Closing an energy window from both sides: the out-of-plane π and unpaired electrons of C₅⁺ as a flat ring with equal angles and spacing 1.45 Å

C₅⁺, as a flat ring with equal angles and spacing 1.45 Å. We keep 7 electrons in 6 localized ROHF/6-31G orbitals of the doublet, and freeze the other 22. Filled in the mean field: 1 = π(C2–C1–C5), 2 = π(C2–C3), 3 = π(C4–C5). Half filled: 4 = sp(C2) − sp(C5). Empty: 5 = π*(C1–C2–C3), 6 = π*(C1–C5–C4).

H = Σ h_pq E_pq + ½ Σ (pq|rs)(E_pq E_rs − δ_qr E_ps), where E_pq = a_p†a_q + b_p†b_q, and a and b annihilate up and down electrons. Our bounds are for this finite model, defined by these rounded integrals, with h_pq = h_qp, (pq|rs) = (qp|rs) = (rs|pq) and all others zero. Repulsion integrals under 15 were replaced by their mean field. All energies are in millihartree.
h11 = −2492, h22 = −2466, h33 = −2466, h44 = −2428, h55 = −2193, h66 = −2193, h12 = −41, h13 = −41, h15 = 33, h16 = 33, h23 = −54, h25 = 62, h26 = 14, h35 = 14, h36 = 62, h56 = −1
(11|11) = 453, (11|22) = 267, (11|33) = 267, (11|44) = 311, (11|55) = 339, (11|66) = 339, (22|22) = 442, (22|33) = 284, (22|44) = 293, (22|55) = 396, (22|66) = 274, (33|33) = 442, (33|44) = 293, (33|55) = 274, (33|66) = 396, (44|44) = 404, (44|55) = 327, (44|66) = 327, (55|55) = 428, (55|66) = 280, (66|66) = 428
(12|12) = 23, (13|13) = 23, (15|15) = 65, (16|16) = 65, (23|23) = 26, (25|25) = 101, (26|26) = 37, (35|35) = 37, (36|36) = 101, (56|56) = 40
(11|15) = 61, (11|16) = 61, (11|23) = −27, (11|25) = −46, (11|36) = −46, (11|56) = 62, (22|12) = 16, (22|13) = −20, (22|15) = −50, (22|23) = 22, (22|25) = 50, (22|26) = −56, (22|35) = 39, (22|56) = −35, (33|12) = −20, (33|13) = 16, (33|16) = −50, (33|23) = 22, (33|26) = 39, (33|35) = −56, (33|36) = 50, (33|56) = −35, (44|15) = −25, (44|16) = −25, (44|23) = −30, (44|25) = −43, (44|36) = −43, (44|56) = 20, (55|12) = 35, (55|13) = −29, (55|15) = −38, (55|16) = 29, (55|25) = −24, (55|26) = −41, (55|35) = 46, (66|12) = −29, (66|13) = 35, (66|15) = 29, (66|16) = −38, (66|26) = 46, (66|35) = −41, (66|36) = −24
(12|13) = −16, (12|15) = −23, (12|25) = −32, (12|35) = 19, (13|16) = −23, (13|26) = 19, (13|36) = −32, (15|16) = 32, (15|26) = 15, (15|35) = −23, (15|56) = 23, (16|26) = −23, (16|35) = 15, (16|56) = 23, (23|25) = 36, (23|36) = 36, (23|56) = −24, (25|26) = −19, (25|56) = −38, (26|35) = −25, (35|36) = −19, (36|56) = −38

We want a narrow window on the energy E of the lowest doublet. Is the lower bound or the trial state more at fault? The variational 2-RDM (two-electron reduced density matrix) lower bound, or bootstrap, is a semidefinite program. Its unknowns are the one- and two-body moments (expectation values), and it minimizes ⟨H⟩ under conditions that the true state meets. The moments that it finds, the minimizer, need not be those of any state. They can be taken real, and averaged over spin rotations and the changes of orbitals' signs that leave H unchanged. For an open shell, averaging over rotations makes the program smaller but the bound weaker. We start with the sum rules ⟨N⟩ = 7, ⟨E_pq N⟩ = 7⟨E_pq⟩ and ⟨S²⟩ = ¾, and with ⟨O†O⟩ ≥ 0 for every O that removes two electrons (the P condition), adds two (Q) or moves one (G). At each step we try further conditions, going on to larger ones, up to a limit, if none gains much. We shortlist them by their results, and from that list keep the cheapest that gains at least two thirds as much as the best. We then try some larger trial states, and take the smallest that would gain more than that condition did. As if full CI were out of reach, we allow at most 178 coefficients.

For orbital 1, say, n1 = E11, m1 = 2 − n1, q1 = n1 − 1, S1 is its spin, and z1, s1 and d1 project on zero, single and double occupation. A configuration lists the number of electrons in each orbital. The upper bound comes from a cheap configuration-interaction (CI) trial state, here CI in the configurations 222100, 202120, 220102, 022120 and 022102, at −11050.709. Its main configurations, with their weights rounded down, are 222100 96.1%, 202120 1.5%, 220102 1.5%, 022120 0.34%, 022102 0.34%. We start from the minimizer's likeliest configuration, and add others, now and later, in order of their gains in perturbation theory. Numbers are computed in floating point unless they are called proved. Proved bounds are rounded outwards. Unproved energies and gains can be off by 1 in their last digit, as we round them so that they add up. Working uses the printed numbers, an expectation value given without working uses the unrounded moments, and a 0 may be a small number rounded.

Step 1. P, Q and G give −11087.485, which leaves a gap of 36.776. We show a few of the moments, rounded, in units of 10⁻⁴. We mostly pick ones that differ a lot from the trial state's, or that a test below depends on.
moment | meaning | trial state | minimizer
q4 | excess electrons in orbital 4 | 0 | 1497
s4 | orbital 4 singly occupied | 10000 | 8503
m1n5 | holes in π(C2–C1–C5) times electrons in π*(C1–C2–C3) | 137 | 1028
m2n5 | holes in π(C2–C3) times electrons in π*(C1–C2–C3) | 634 | 1493
S2·S4 | spin correlation of π(C2–C3) and orbital 4 | 0 | 66
S3·S4 | spin correlation of π(C4–C5) and orbital 4 | 0 | 66
E51E61 | electrons from π(C2–C1–C5) to π*(C1–C2–C3) and from π(C2–C1–C5) to π*(C1–C5–C4) | 0 | −1445
Against the trial state, the minimizer changes the terms of H that move no electrons by +66.98. Among the others, it saves most on moving two electrons from π(C2–C1–C5) to π*(C1–C2–C3) and π*(C1–C5–C4) (−9.25), then an electron from π*(C1–C2–C3) to π*(C1–C5–C4) (−8.38), then a pair from π(C2–C3) to π*(C1–C2–C3) (−7.37).

Erdahl's T1 condition is ⟨O†O + OO†⟩ ≥ 0 for any sum O of products of three annihilators. The three-body terms cancel. T2 is like T1, but for products of a creator followed by two annihilators. The negative eigenvalues of the whole T1 matrix, over spin orbitals, add up to −4586 in those units, with most weight on products of the orbitals 125 (16%), 136 (16%), 235 (11%) and 236 (11%). Those of T2 add up to −16056, led by 5†36 (7%), 6†25 (7%), 5†15 (4%) and 6†16 (4%).

To find the numbered tests, we scan thousands of simple inequalities at the minimizer, and pick a few that it breaks, favouring short ones with a large estimated gain.

(1) While orbital 4 holds one electron, the other orbitals have spin 0 or 1, to make ½ in all. Then S4·S = ½(S² + S4² − (S − S4)²) is ¾ or −¼. So S4·S ≤ ¾ s4.
⟨S4·S⟩ = ⟨¾ s4 + S1·S4 + S2·S4 + S3·S4 + S4·S5 + S4·S6⟩ = ¾(8503) + 64 + 66 + 66 + 49 + 49 ≈ 6671
⟨¾ s4 − S4·S⟩ = ¾(8503) − 6671 ≈ −294, which is impossible. The trial state gives 0.

(2) An odd number of electrons in π(C2–C1–C5), π(C2–C3) and π*(C1–C2–C3) leaves a net spin. With Y = m1 + m2 − n5 − 1 and T = S1 + S2 − S5, Y + 2Tz is odd, so its square is at least 1, and averaging over rotations gives 3Y² + 4T² ≥ 3.
⟨Y²⟩ = ⟨1 − m1 − m2 + 3 n5 + 2 z1 + 2 z2 + 2 d5 + 2 m1m2 − 2 m1n5 − 2 m2n5⟩ = 10000 − 1068 − 1123 + 3(909) + 2(377) + 2(403) + 2(440) + 2(517) − 2(1028) − 2(1493) = 8968
⟨T²⟩ = ⟨¾ s1 + ¾ s2 + ¾ s5 + 2 S1·S2 − 2 S1·S5 − 2 S2·S5⟩ = ¾(314) + ¾(318) + ¾(29) + 2(−11) − 2(−6) − 2(16) ≈ 454
⟨3Y² + 4T² − 3⟩ = 3(8968) + 4(454) − 30000 = −1280, which is impossible. The trial state gives 0.

T2′ extends T2 by letting each of its two squares add its own single annihilators, on any of the same orbitals, to O. Braces limit O to some orbitals. Three sets in braces give the orbitals for each of O's three factors. Doublet or quartet limits O to that spin. We can ask that a few orbitals have a positive reduced density matrix, with only the electron numbers and spins that the other orbitals can complete. Its higher moments are new unknowns, shared with any other condition on those orbitals.
A condition's cost is its number of Lagrange multipliers: one for an equation or inequality, and r(r + 1)/2 for each spin block with r rows, which makes 2034 for P, Q and G. Its least eigenvalue is that of its matrix at the current minimizer, in the moments' units, with a row for each distinct product of operators. Its gain is the rise in the bound when we add it and solve again. A density matrix has a row for each allowed state. Higher moments are chosen to make the least eigenvalue as large as possible, even where kept conditions share them.
To search for good orbitals for a type of condition, we estimate the gains of many choices, solve with up to three of the most promising, and list the best. Other candidates may just take the orbitals of a numbered test. In all we solve with 10 conditions, and list 8.
condition | cost | least eigenvalue | gain
(1) alone | 1 | – | 0.400
(1) for every choice of orbitals | 6 | – | 0.720
(2) for every choice of orbitals | 60 | – | 0.520
density matrix of {1,2,5} | 104 | −9.0 | 1.130
T1 on {1,2}{1,3}{5,6} | 126 | −211 | 5.350
quartet T2 on {1,3,5,6} | 300 | −206 | 4.611
T2′ on {5,6}†{2,3}{5,6} | 336 | −160 | 2.753
T2 on {5,6}†{5,6}{1,2,3} | 378 | −182 | 4.196
We keep T1 on {1,2}{1,3}{5,6}, and the gap falls to 31.426.

We can also lower the upper bound. The trial state has 5 coefficients, one for each spin-adapted configuration, and we try some with more.
trial state | coefficients | fall in energy
the same CI with 211111 and 022111 added | 12 | 8.255
the same CI with 211111, 022111, 121120, 112102, 220111, 202111, 121111 and 112111 added | 30 | 16.509
CI with a fixed number of electrons in each group of orbitals (3 in {1,4}, 2 in {2,5}, 2 in {3,6}) | 34 | −1.004
multireference CISD (up to two electrons moved from 222100 or 202120) | 130 | 20.940
We move to the same CI with 211111 and 022111 added, at −11058.964, and the gap falls to 23.171.

Step 2. The unit is now 10⁻³.
moment | meaning | trial state | minimizer
m1 | holes in π(C2–C1–C5) | 25 | 79
q4 | excess electrons in orbital 4 | 0 | 85
s4 | orbital 4 singly occupied | 1000 | 884
E51E53 | electrons from π(C2–C1–C5) to π*(C1–C2–C3) and from π(C4–C5) to π*(C1–C2–C3) | 0 | 114
E61E62 | electrons from π(C2–C1–C5) to π*(C1–C5–C4) and from π(C2–C3) to π*(C1–C5–C4) | 0 | 114

The negative eigenvalues of T1 add up to −205, led by 125 (11%), 136 (11%), 156 (10%) and 155 (6%). Those of T2 add up to −1124, led by 5†36 (4%), 6†25 (4%), 2†15 (3%) and 3†16 (3%).

We solve with 10 conditions, and list 5.
condition | cost | least eigenvalue | gain
density matrix of {1,5,6} | 104 | −0.72 | 0.956
T2′ on {2,5}†{1,5}{1,2,5} | 274 | −2.4 | 0.083
quartet T2 on {1,3,5,6} | 300 | −9.1 | 1.135
density matrices of {1,2,5}, {1,3,6}, {1,5,6} and {3,5,6} | 416 | −0.72 | 1.912
T1 on {1,2,3,5,6} | 875 | −13 | 5.469
We keep T1 on {1,2,3,5,6}, and the gap falls to 17.702.

trial state | coefficients | fall in energy
the same CI with 121120 and 112102 added | 16 | 3.591
the same CI with 121120, 112102, 220111 and 202111 added | 20 | 5.861
multireference CISD (up to two electrons moved from 222100, 202120 or 220102) | 168 | 13.290
CISDT (up to three electrons moved from 222100) | 172 | 11.833
We move to the same CI with 121120, 112102, 220111 and 202111 added, at −11064.825, and the gap falls to 11.841.

Step 3. The unit is now 10⁻⁴.
moment | meaning | trial state | minimizer
q4 | excess electrons in orbital 4 | 0 | 463
s4 | orbital 4 singly occupied | 10000 | 8772
m2q4 | holes in π(C2–C3) times excess electrons in orbital 4 | 0 | 313
S2·S4 | spin correlation of π(C2–C3) and orbital 4 | 0 | 97
E32 | an electron from π(C2–C3) to π(C4–C5) | −42 | 175
Against the trial state, the minimizer changes the terms of H that move no electrons by +28.43. Among the others, it saves most on moving an electron from π(C2–C3) to π(C4–C5) (−4.62), then two electrons from π(C2–C1–C5) and π(C2–C3) to π*(C1–C2–C3) and π*(C1–C5–C4) (−2.56), then two electrons from π(C2–C1–C5) and π(C4–C5) to π*(C1–C2–C3) and π*(C1–C5–C4) (−2.56).

The negative eigenvalues of T1 add up to −1176, led by 245 (25%), 346 (25%), 145 (15%) and 146 (15%). Those of T2 add up to −5321, led by 5†36 (6%), 6†25 (6%), 5†15 (4%) and 6†16 (4%).

(3) Let T = S3 + S4, the spin of π(C4–C5) and orbital 4, and R = S − T. They must couple to spin ½, so T·S = ½(S² + T² − R²) is 0 if T² = 0, and otherwise has these ranges: T² = ¾, −¼ to ¾; T² = 2, −½ to 1. So T² − T·S ≥ 0.
⟨T·R⟩ = ⟨S1·S3 + S2·S3 + S3·S5 + S3·S6 + S1·S4 + S2·S4 + S4·S5 + S4·S6⟩ = −35 + (−7) + (−58) + 5 + 88 + 97 + 55 + 55 = 200
With T·S = T² + T·R, ⟨T² − T·S⟩ = ⟨−T·R⟩ = −200, which is impossible. The trial state gives 47. Mixing in 200/247 ≈ 81% of the trial state would repair it, so alone it can close at most that much of the gap.

(4) An odd number of electrons in π(C2–C1–C5), π(C2–C3), orbital 4 and π*(C1–C2–C3) leaves a net spin. With Y = m1 + m2 − q4 − n5 and T = S1 + S2 − S4 + S5, Y + 2Tz is odd, so 3Y² + 4T² ≥ 3.
⟨Y²⟩ = ⟨1 + m1 + m2 + n5 + 2 z1 + 2 z2 − s4 + 2 d5 + 2 m1m2 − 2 m1q4 − 2 m1n5 − 2 m2q4 − 2 m2n5 + 2 q4n5⟩ = 10000 + 619 + 741 + 819 + 2(219) + 2(252) − 8772 + 2(355) + 2(227) − 2(267) − 2(621) − 2(313) − 2(982) + 2(−167) = 813
⟨T²⟩ = ⟨¾ s1 + ¾ s2 + ¾ s4 + ¾ s5 + 2 S1·S2 − 2 S1·S4 + 2 S1·S5 − 2 S2·S4 + 2 S2·S5 − 2 S4·S5⟩ = ¾(181) + ¾(238) + ¾(8772) + ¾(110) + 2(−35) − 2(88) + 2(−20) − 2(97) + 2(5) − 2(55) ≈ 6396
⟨3Y² + 4T² − 3⟩ = 3(813) + 4(6396) − 30000 = −1977, which is impossible. The trial state gives 1705. So alone it can close at most 1977/3682 ≈ 54% of the gap.

We solve with 23 conditions, and list 9. From a long list like this one we also drop some at random, but never the best of all.
condition | cost | least eigenvalue | gain
(4) alone | 1 | – | 0.035
(3) alone | 1 | – | 0.224
(3) for every choice of orbitals | 15 | – | 0.574
density matrices of {1,2,5}, {1,3,6}, {1,5,6} and {3,5,6} | 416 | −4.9 | 0.485
density matrices of {1,5,6}, {2,5,6}, {3,5,6} and {4,5,6} | 416 | −18 | 0.537
density matrix of {2,3,5,6} | 846 | −1.8 | 2.074
T2 on {1,3,5,6}†{1,3,5}{2,5,6} | 2874 | −86 | 1.598
T2′ on {2,3,5,6} | 2928 | −62 | 1.066
T2 on {1,2,3,5,6}†{1,5,6}{1,2,3,5,6} | 6600 | −100 | 2.594
We keep the density matrix of {2,3,5,6}, and the gap falls to 9.767.

trial state | coefficients | fall in energy
the same CI with 121111 and 112111 added | 30 | 2.393
the same CI with 121111, 112111, 220120 and 202102 added | 32 | 4.501
multireference CISD (up to two electrons moved from 222100 or 202120) | 130 | 6.824
multireference CISD (up to two electrons moved from 222100, 202120 or 220102) | 168 | 7.429
We move to the same CI with 121111 and 112111 added, at −11067.218, and the gap falls to 7.374.

Step 4.
moment | meaning | trial state | minimizer
m2 | holes in π(C2–C3) | 437 | 685
q4 | excess electrons in orbital 4 | 0 | 352
s4 | orbital 4 singly occupied | 10000 | 9426
E32 | an electron from π(C2–C3) to π(C4–C5) | −34 | 169
E62² | a pair from π(C2–C3) to π*(C1–C5–C4) | 0 | −706

The negative eigenvalues of T1 add up to −8, led by 146 (24%), 145 (24%), 346 (21%) and 245 (21%). Those of T2 add up to −1454, led by 1†15 (5%), 1†16 (5%), 5†36 (4%) and 6†25 (4%).

condition | cost | least eigenvalue | gain
density matrices of {1,2,5,6} and {1,3,5,6} | 1692 | −1.0 | 1.485
T2 on {1,5,6}†{1,2,5,6}{2,3,5,6} | 2880 | −19 | 0.081
quartet T2 | 4095 | −42 | 0.851
T2 on {1,2,3,5,6}†{1,5,6}{1,2,3,5,6} | 6600 | −50 | 0.875
We keep the density matrices of {1,2,5,6} and {1,3,5,6}, and the gap falls to 5.889.

trial state | coefficients | fall in energy
the same CI with 220120 and 202102 added | 32 | 2.108
the same CI with 220120, 202102, 200122, 020122 and 002122 added | 35 | 3.370
CISD (up to two electrons moved from 222100) | 87 | 3.266
multireference CISD (up to two electrons moved from 222100, 202120 or 220102) | 168 | 5.036
We move to the same CI with 220120 and 202102 added, at −11069.326, and the gap falls to 3.781.

Step 5.
moment | meaning | trial state | minimizer
m2 | holes in π(C2–C3) | 447 | 609
q4 | excess electrons in orbital 4 | 0 | 183
s4 | orbital 4 singly occupied | 10000 | 9817
E32 | an electron from π(C2–C3) to π(C4–C5) | −37 | 125
E52² | a pair from π(C2–C3) to π*(C1–C2–C3) | −2427 | −2623
Against the trial state, the minimizer changes the terms of H that move no electrons by +13.64. Among the others, it saves most on moving an electron from π(C2–C3) to π(C4–C5) (−3.17), then a pair from π(C2–C3) to π*(C1–C2–C3) (−1.99), then a pair from π(C4–C5) to π*(C1–C5–C4) (−1.99).

The whole T1 matrix has hardly any negative part. The negative eigenvalues of T2 add up to −271, led by 2†36 (6%), 3†25 (6%), 2†26 (4%) and 3†35 (4%).

condition | cost | least eigenvalue | gain
density matrices of {1,2,3}, {1,2,4}, {1,3,4} and {1,4,5} | 416 | −0.08 | 0.117
all of T1 | 2695 | 0 | 0.000
quartet T2 on {1,2,3,5,6}†{1,3,4,5,6}{2,3,4,5,6} | 2850 | −9.7 | 0.258
quartet T2 | 4095 | −9.7 | 0.258
T2 on {1,2,3,5,6}†{1,5,6}{1,2,3,5,6} | 6600 | −10 | 0.323
T2 on {1,2,3,5,6} | 9150 | −14 | 0.512
T2′ on {1,2,3,5,6}†{2,3,5,6}{1,2,3,5,6} | 9790 | −36 | 0.760
We keep T2 on {1,2,3,5,6}, and the gap falls to 3.269.

trial state | coefficients | fall in energy
the same CI with 200122, 020122, 002122, 211120, 211102, 212110, 221101, 122110 and 122101 added | 47 | 2.221
CISD (up to two electrons moved from 222100) | 87 | 1.158
multireference CISD (up to two electrons moved from 222100 or 202120) | 130 | 2.323
CISDT (up to three electrons moved from 222100) | 172 | 1.471
We move to the same CI with 200122, 020122, 002122, 211120, 211102, 212110, 221101, 122110 and 122101 added, at −11071.547, and the gap falls to 1.048.

Step 6.
moment | meaning | trial state | minimizer
q4 | excess electrons in orbital 4 | 0 | 192
s4 | orbital 4 singly occupied | 10000 | 9808
m2q4 | holes in π(C2–C3) times excess electrons in orbital 4 | 0 | 103
E32 | an electron from π(C2–C3) to π(C4–C5) | 50 | 115
E51 | an electron from π(C2–C1–C5) to π*(C1–C2–C3) | −151 | −213

The whole T1 matrix has hardly any negative part. The negative eigenvalues of T2 add up to −17, led by 5†45 (28%), 6†46 (28%), 1†14 (4%) and 3†34 (4%).

We solve with 5 conditions, and list 4.
condition | cost | least eigenvalue | gain
density matrix of {1,2,3,5} | 846 | −0.12 | 0.280
quartet T2 | 4095 | −0.04 | 0.000
T2′ on {1,2,3,5,6}†{2,3,5,6}{1,2,3,5,6} | 9790 | −14 | 0.248
T2′ on {1,2,3,5,6}†{1,2,3,5}{1,2,3,5,6} | 9790 | −12 | 0.271
The last addition has cut the gain of quartet T2 from 0.258 to 0.000. We keep the density matrix of {1,2,3,5}, and the gap falls to 0.768.

trial state | coefficients | fall in energy
CI with at most one singly occupied orbital | 60 | −18.743
the same CI with 102121, 120112, 221110, 212101, 112120, 121102, 012121 and 021112 added | 63 | 0.543
multireference CISD (up to two electrons moved from 222100 or 202120) | 130 | 0.102
multireference CISD (up to two electrons moved from 222100, 202120 or 220102) | 168 | 0.707
We move to the same CI with 102121, 120112, 221110, 212101, 112120, 121102, 012121 and 021112 added, at −11072.090, and the gap falls to 0.225.

We stop here, as the gap is under 0.3.

These six additions cost 13535. Leaving out each addition in turn would lose 0.000, 0.020, 0.490, 0.663, 0.120 and 0.280. So T1 on {1,2}{1,3}{5,6} could now be dropped. For comparison, with the last trial state, P, Q and G would leave 4.107 with all of T1 at a cost of 2695, or 0.392 with all of T2′ at a cost of 30201.

For the member of the multiplet with Sz = S, which S₊ annihilates, instead of the average over rotations, P, Q and G alone would cost 5772 and leave an energy gap of 10.911.

For the conditions that we kept, the Lagrange multipliers write H as a constant plus terms with nonnegative expectation values (a sum-of-squares certificate, too long to print). Rounding them and the trial state, checking in exact arithmetic and rounding the result outwards proves −11072.316 ≤ E ≤ −11072.089.
Evaluating the certificate in the trial state shows where the remaining gap is, rounded so as to add up: 0.004 in Q, 0.002 in G, 0.019 in T1 on {1,2,3,5,6}, 0.045 in the density matrix of {2,3,5,6}, 0.081 in the density matrices of {1,2,5,6} and {1,3,5,6}, 0.039 in T2 on {1,2,3,5,6} and 0.035 in the density matrix of {1,2,3,5}. The other conditions have under 0.001 each. Full CI, which is affordable here, gives −11072.288, so 0.198 of the gap is the trial state's own error.